The best shape of cluster for the ionic t–V model on the square lattice at n = 1/2

Spinless fermions move on an infinite two-dimensional lattice with sites A and B in each cell. Each cell's bonds, with the far end's cell offset in brackets, are A–B, B–A(1,0), B–A(0,1), B–A(1,1). Each site has four bonds.

  H = Σ_bonds [−t T_ij + V q_i q_j] + Σ_sites ε q_i,

with T_ij = c†_i c_j + h.c. and q_i = n_i − ½. Here t = 1 and V = 0.5; ε = 0.5 on A; ε = −0.5 on B. There are n = 1/2 fermions per site, or 1 per cell, and e is the ground-state energy per site.

Which of these clusters of six sites gives the highest lower bound on e? Sites are named by position, so B10 is site B of cell (1,0).
  (a) A01 B01 B10 B11 A12 A21
  (b) A01 B01 A02 B10 A11 A12
  (c) A00 B00 A01 B01 A10 B10
  (d) A01 B01 B10 A11 B11 A21
  (e) A00 B00 A01 B01 A02 A11
  (f) A00 B00 A01 B01 B10 A11
  (g) A00 B00 A01 B01 A10 A11
  (h) B00 A01 B01 B10 A11 B11
  (i) B00 A01 B01 A10 B10 A11

Bounds are rounded outwards (lower ones down, upper ones up). Gaps come from the printed numbers.

Averaging a ground state over the lattice's symmetries keeps its energy and gives equivalent terms equal means. So if a cluster operator h has the same total coefficient, for each type of term, as one cell of H − μ Σ q_i, then 2e = ⟨h⟩, which is at least the lowest level λ of h over all sectors of particle number. Each bound has its own best μ, and a cluster's means refer to a mixture of the lowest states of h with the right density. A cell has four bonds, so with the sites numbered as listed, equal weights are:
cluster | bonds | shape | weight of a bond | of a site (A, B)
(a) | 12 25 36 45 46 | path | 4/5 | 1/3, 1/3
(b) | 12 23 25 26 45 | tree | 4/5 | 1/4, 1/2
(c) | 12 23 25 34 56 | tree | 4/5 | 1/3, 1/3
(d) | 12 24 34 36 45 56 | 4-ring, two dangling sites | 2/3 | 1/3, 1/3
(e) | 12 23 26 34 45 46 | 4-ring, two dangling sites | 2/3 | 1/4, 1/2
(f) | 12 23 26 34 46 56 | 4-ring, two dangling sites | 2/3 | 1/3, 1/3
(g) | 12 23 25 26 34 46 | 4-ring, two dangling sites | 2/3 | 1/4, 1/2
(h) | 12 15 23 35 45 56 | 4-ring, two dangling sites | 2/3 | 1/2, 1/4
(i) | 12 14 16 23 36 45 56 | two 4-rings | 4/7 | 1/3, 1/3

Upper bounds come from trial states. Uncorrelated sites, filled at random so as to minimize just the on-site terms, have energy −0.5. A Hartree–Fock state with about equal densities on equivalent sites gives e ≤ −0.9845. Separate strips holding 9/10 of the bonds, in matrix-product states of bond dimension 50, give e ≤ −0.9491. A gap is the distance from a lower bound to −0.9845, relative to the energy −0.5 + 0.9845 = 0.4845 gained over the uncorrelated sites.

Each bound is at its best μ. N lists the particle numbers in one optimal mixture, with uncertified probabilities.
cluster | equal weights | optimized weights | gap | N | seconds
(a) | −1.5688 | −1.4829 | 103% | 3 | 0.1
(b) | −1.3061 | −1.1211 | 28% | 1 (0.12), 2 (0.55), 4 (0.21), 5 (0.12) | 0.1
(c) | −1.5504 | −1.2826 | 62% | 1 (0.09), 3 (0.82), 5 (0.09) | 0.1
(d) | −1.3323 | −1.2054 | 46% | 2 (0.14), 3 (0.72), 4 (0.14) | 0.1
(e) | −1.2147 | −1.1764 | 40% | 2 (0.63), 3 (0.22), 4 (0.15) | <0.1
(f) | −1.3576 | −1.2032 | 45% | 3 | 0.1
(g) | −1.1958 | −1.1177 | 27% | 2 (0.671), 3 (0.006), 4 (0.317), 5 (0.006) | 0.1
(h) | −1.1958 | −1.1177 | 27% | 1 (0.006), 2 (0.317), 3 (0.006), 4 (0.671) | 0.1
(i) | −1.2542 | −1.1976 | 44% | 3 | 0.1

Clusters (g) and (h) tie for best either way. More bonds do not settle it: (i) has 7, against 6 in (g). Reweighting helps (c) most, by 0.2678.

The weights of (a), at μ = 0, round to
  h = −0.15 T_12 − 0.85 T_25 − 0.48 T_36 − 1.33 T_45 − 1.19 T_46 + 0.13 q_1 q_2 + 0.38 q_2 q_5 + 0.29 q_3 q_6 + 0.69 q_4 q_5 + 0.51 q_4 q_6 − 0.09 q_1 + 0.35 q_5 + 0.24 q_6 − 0.1 q_2 + 0.02 q_3 − 0.42 q_4.
With 0, 1, 2, … fermions the lowest levels are about 0.50, −2.03, −2.80, −2.966, −2.952, −1.94, 0.50. The proved minimum gives e ≥ −2.9658/2 = −1.4829.

For (g), at μ = 0.81, h is the sum over rows of the coefficient times the average of the operators.
operators | equal share | mean at equal shares (uncertified) | optimized coefficient, rounded
T_ij, total −4:
  T_12, T_25 | 1/3 | 0.58 | −1.98
  T_23, T_26 | 1/3 | 0.31 | −1.92
  T_34, T_46 | 1/3 | 0.58 | −0.1
q_i q_j, total 2:
  q_1 q_2, q_2 q_5 | 1/3 | −0.10 | 0.69
  q_2 q_3, q_2 q_6 | 1/3 | −0.08 | 1.37
  q_3 q_4, q_4 q_6 | 1/3 | −0.16 | −0.06
q_i on A, total −0.31:
  q_1, q_5 | 1/2 | −0.06 | −0.13
  q_3, q_6 | 1/2 | −0.34 | −0.18
q_i on B, total −1.31:
  q_2 | 1/2 | 0.17 | −1.27
  q_4 | 1/2 | 0.23 | −0.04
The levels are about 1.31, −2.189, −2.235, −2.234, −2.237, −2.238, −0.31. The proved minimum gives e ≥ −2.2384/2 = −1.1192. A separate certificate, not shown, has less rounded coefficients, and its own minimum over all particle numbers gives −1.1177. Equal weights let ⟨q_1⟩ exceed ⟨q_3⟩ by 0.28, and the optimum brings both to about −0.17.

The gap 0.1332 of (g) splits among the terms of H by the difference of their uncertified means:
term | coefficient per site | mean in the bound | in the best trial state | part of the gap
T_ij | −2 | 0.4654 | 0.3529 | 0.225
q_i q_j | 1 | −0.1013 | −0.1253 | −0.024
q_i on A | 0.25 | −0.1709 | −0.3069 | −0.034
q_i on B | −0.25 | 0.1709 | 0.3069 | −0.034

Two shapes can share H, each adding its own λ. Pairing (g) with (a), (b), (c), (d), (e), (f), (h) or (i) gains nothing at this precision.

Result: −1.1177 ≤ e ≤ −0.9845, a gap of 27%. The lower bound comes from the separate certificate for cluster (g).

With V tripled, the optimized bounds become (a) −1.7687, (b) −1.3981, (c) −1.5493, (d) −1.4957, (e) −1.4691, (f) −1.4912, (g) −1.3867, (h) −1.3867 and (i) −1.4839, so the lead is unchanged.